Model of an ion on its first red and second blue sidebands with a Kerr term: bounds on ⟨σz⟩

A doublet (σz = ±1, σ₊ = σ₋† = |↑⟩⟨↓|) couples to an untruncated oscillator a. In units of a's quantum,
H = a†a + 0.25σz + 0.05a†²a² + (aσ₊ + a†σ₋) + 0.25(a†²σ₊ + a²σ₋).
Enclose ⟨σz⟩ in the lowest of the states that H connects to |0,↓⟩ (no quanta).

Bounds are rounded outwards (lower ones down, upper ones up), and pivots are rounded down. Widths come from the printed numbers.

aσ₊ annihilates |0,↓⟩, and a†²σ₊ and a†σ₋ alternately generate |0,↓⟩, |2,↑⟩, |3,↓⟩, |5,↑⟩, |6,↓⟩, …. In this chain d(n) = ⟨n|H|n⟩ and β(n) = ⟨n−1|H|n⟩², counting sites from 0.
|3j,↓⟩: d(2j) = 3j − 0.25 + 0.05(3j)(3j−1) = 0.45j² + 2.85j − 0.25, β(2j) = 3j.
|3j+2,↑⟩: d(2j+1) = (3j+2) + 0.25 + 0.05(3j+2)(3j+1) = 0.45j² + 3.45j + 2.35, β(2j+1) = 0.0625(3j+2)(3j+1).
Thus d = −0.25, 2.35, 3.05, 6.25, 7.25, 11.05, 12.35, 16.75, … and β = 0, 0.125, 3, 1.25, 6, 3.5, 9, 6.875, ….

The lowest state is a trial state for H + εσz, whose lowest level therefore obeys E(ε) ≤ E(0) + ε⟨σz⟩. So E(0) is needed from above, and E(±ε) from below. The state ψ = (200, −41, 23, −4, 1) has Σψ² = 42227 and Σdψ² = −10000 + 3950.35 + 1613.45 + 100 + 7.25 = −4328.95, and the links subtract 2(8200√0.125 + 943√3 + 92√1.25 + 4√6) ≥ 9290.2, so ⟨H⟩ ≤ (−4328.95 − 9290.2)/42227 ≤ −0.3225. Its own value of σz, (−40000 + 1681 − 529 + 16 − 1)/42227 ≈ −0.920, is no bound.

For ε = 0.05, d(2j) = 0.45j² + 2.85j − 0.3 and d(2j+1) = 0.45j² + 3.45j + 2.4. For any weight q > 0, a link can lower the energy by at most qψ(n)² + (β/q)ψ(n−1)², by a completed square. So H ≥ diag R, with R(n) = d(n) − q(n) − β(n+1)/q(n+1) and q(0) = 0. The weights q(2j) = 3j and q(2j+1) = 3j+2 give
R(2j) = 0.45j² + 2.85j − 0.3 − 3j − 0.0625(3j+1) = 0.45j² − 0.3375j − 0.3625,
R(2j+1) = 0.45j² + 3.45j + 2.4 − (3j+2) − 1 = 0.45j² + 0.45j − 0.6.
Beyond site 4, R(n) ≥ R(5) = 2.1 ≥ x = −0.3689, so there the pivots of H − x, eliminated inwards by p(n) = d(n) − x − β(n+1)/p(n+1), are at least q(n). From q(5) = 8, rounding down:
p(4): 7.5689 − 3.5/8 → 7.1314
p(3): 6.6689 − 6/7.1314 → 5.8275
p(2): 3.3689 − 1.25/5.8275 → 3.1543
p(1): 2.7689 − 3/3.1543 → 1.8178
p(0): 0.0689 − 0.125/1.8178 → 0.0001
All are positive, so E(0.05) ≥ −0.3689.

For ε = −0.05, d(2j) = 0.45j² + 2.85j − 0.2 and d(2j+1) = 0.45j² + 3.45j + 2.3. The same q gives R(2j) = 0.45j² − 0.3375j − 0.2625 and R(2j+1) = 0.45j² + 0.45j − 0.7. Beyond site 4, R(n) ≥ R(5) = 2 ≥ x = −0.277, and from q(5) = 8:
p(4): 7.577 − 3.5/8 → 7.1395
p(3): 6.477 − 6/7.1395 → 5.6366
p(2): 3.377 − 1.25/5.6366 → 3.1552
p(1): 2.577 − 3/3.1552 → 1.6261
p(0): 0.077 − 0.125/1.6261 → 0.0001
So E(−0.05) ≥ −0.277.

Hence ⟨σz⟩ ≥ (−0.3689 + 0.3225)/0.05 = −0.928 and ⟨σz⟩ ≤ (−0.3225 + 0.277)/0.05 = −0.91. With more digits in the energies:
last site kept | ε | lower | upper | width/range of σz
2 | ±0.1 | −0.955 | −0.882 | 0.037
2 | ±0.01 | −1.20 | −0.64 | 0.28
2 | ±0.001 | −3.70 | 1.86 | 2.8
4 | ±0.1 | −0.928 | −0.909 | 0.0095
4 | ±0.01 | −0.9223 | −0.9160 | 0.0032
4 | ±0.001 | −0.942 | −0.897 | 0.023
8 | ±0.1 | −0.927 | −0.909 | 0.0090
8 | ±0.01 | −0.9201 | −0.9183 | 9.0e-4
8 | ±0.001 | −0.91927 | −0.91909 | 9.0e-5

The curvature −E″(0) ≈ 0.17 adds about 0.17|ε| to the width at small ε, while errors in the energies are divided by |ε|. From the row with last site 8 and ε = ±0.001, −0.91927 ≤ ⟨σz⟩ ≤ −0.91909.